Jaynes–Cummings–Hubbard model on the dimerized chain at filling 2

Each site of the infinite dimerized chain (odd and even bonds alternate) holds any number of photons a, and one two-level atom with lowering operator σ, so that n = a†a + σ†σ counts excitations. A site has 1 odd bond and 1 even bond.
H = −Σ_odd K_ij − ½ Σ_even K_ij + Σ u_i, with K_ij = a_i†a_j + h.c. and u = −30σ†σ − 30(a†σ + σ†a).
Bound e, the lowest energy per site at mean density ⟨n⟩ = 2.

Bounds and percentage ranges are rounded outwards (lower ends down, upper ends up), and the tail's coefficients down. Gaps and other percentages come from the printed numbers.

Anderson's bound writes H as a sum of overlapping cluster Hamiltonians h, each at least its lowest level. A chemical potential handles the density: replacing u by v = u + 11.1n shifts e by 22.2. Each h conserves N = Σ n, so small N can be diagonalized (levels at or near the minimum are rounded down, to certified floors). For the tail of large N, h is bounded by a sum of one-site floors, since ±K_ij ≤ n_i + n_j, and a tangent to the lower polariton, −15 − √(225 + 900n), gives u ≥ −24649/508 − (900/127)n.
An odd bond has h = −K₁₂ + (2/3)(v₁ + v₂). For N = 0…7 the lowest levels are 0, −25.242, −49.95, −51.45, −52.1732, −52.153, −51.582, −50.578. For whole n the floor is 1.6755n − 32.348 ≥ 1.6n − 32.348 on each end, so h ≥ 1.6N − 64.696, which is at least −51.896 from N = 8 on.
An even bond has 1/2 times the h of an odd bond.
So e ≥ −22.2 + 1/2 × (−52.1732) + 1/2 × (−26.0866) ≥ −61.330.

For the star of bonds around a site, let h be 0.61u + 7n at the centre, plus 0.28u + 3.36n − 0.5K for its odd neighbour, plus 0.11u + 1.46n − 0.25K for its even neighbour. For N = 0…8 the lowest levels are 0, −22.614, −32.855, −36.74, −37.365, −37.5822, −37.57, −37.386, −37.069, and none is below −36.649 from there to N = 26. For whole n the floor is (979/508)n − 29.599 ≥ 0.42n − 29.599 on the centre, 0.87574n − 13.587 ≥ 0.42n − 13.587 on one tip and 0.43047n − 5.3374 ≥ 0.42n − 5.3374 on one tip, so h ≥ 0.42N − 48.5234, which is at least −37.1834 from N = 27 on. The stars add up to H with u replaced by u + 11.82n, so e ≥ −23.64 − 37.5822 ≥ −61.223.

Trial states bound e from above. The best Gutzwiller product of one-site states that was found has probabilities P(0), P(1), … ≈ <0.001, 0.247, 0.534, 0.192, 0.025, 0.002, <0.001, … with |⟨a⟩| = 1.04 and |⟨σ⟩| = 0.35. From its unrounded amplitudes, on-site energy −59.3666 and hopping −1.6277 give e ≤ −60.994. Products of clusters of 2 sites, holding all the odd bonds, give −61.060. Matrix-product states of bond dimension 2, 4, 8 and 12 give −61.086, −61.102, −61.104 and −61.104.

In the table, a cluster's bonds first have equal weights within a class, each with its share of its ends. Then each u, n and bond gets its own weight. The chemical potential is optimized for every entry. Sectors up to the listed N are certified one by one, on symmetric states, which hold the lowest level by Perron–Frobenius. An asterisk means that the tail's floor is reached, so a higher N could do better. Gaps from the reweighted bounds to −61.104 are relative to T = 1.66, the size of the hopping energy in the matrix-product state.
clusters | sites | N ≤ | states in the largest sector | e ≥ (equal) | e ≥ (reweighted) | gap | seconds
bonds | 2, 2 | 18 | 37 | −61.330 | −61.330 | 14% | 0.1
stars | 3 | 26 | 2706 | −61.214 | −61.208* | 6.3% | 3
4 consecutive sites | 4, 4 | 25 | 20900 | −61.259* | −61.166* | 3.7% | 17

For the 4 consecutive sites, leaving the weights of n, of u or of the bonds unoptimized gives −61.175, −61.175 or −61.176. With all weights free, also making equivalent sites agree on every P(n) up to n = 5 gives −61.165. Thus −61.165 ≤ e ≤ −61.104, and the Gutzwiller bound is too high by 6.6% to 11% of T.

With the hopping scaled by s, using reweighted stars:
s | e ≥ | Gutzwiller e ≤
1/4 | −60.109 (limited by the tail) | −60.003
1/2 | −60.404 (limited by the tail) | −60.239
3/4 | −60.789 (limited by the tail) | −60.598
5/4 | −61.640 (limited by the tail) | −61.408
3/2 | −62.083 | −61.833
2 | −62.985 | −62.702
As e is concave in s, the true hopping energy at s = 1 is at least (−62.985 + 61.104)/1 = −1.881 and at most (−61.104 + 60.404)/0.5 = −1.4.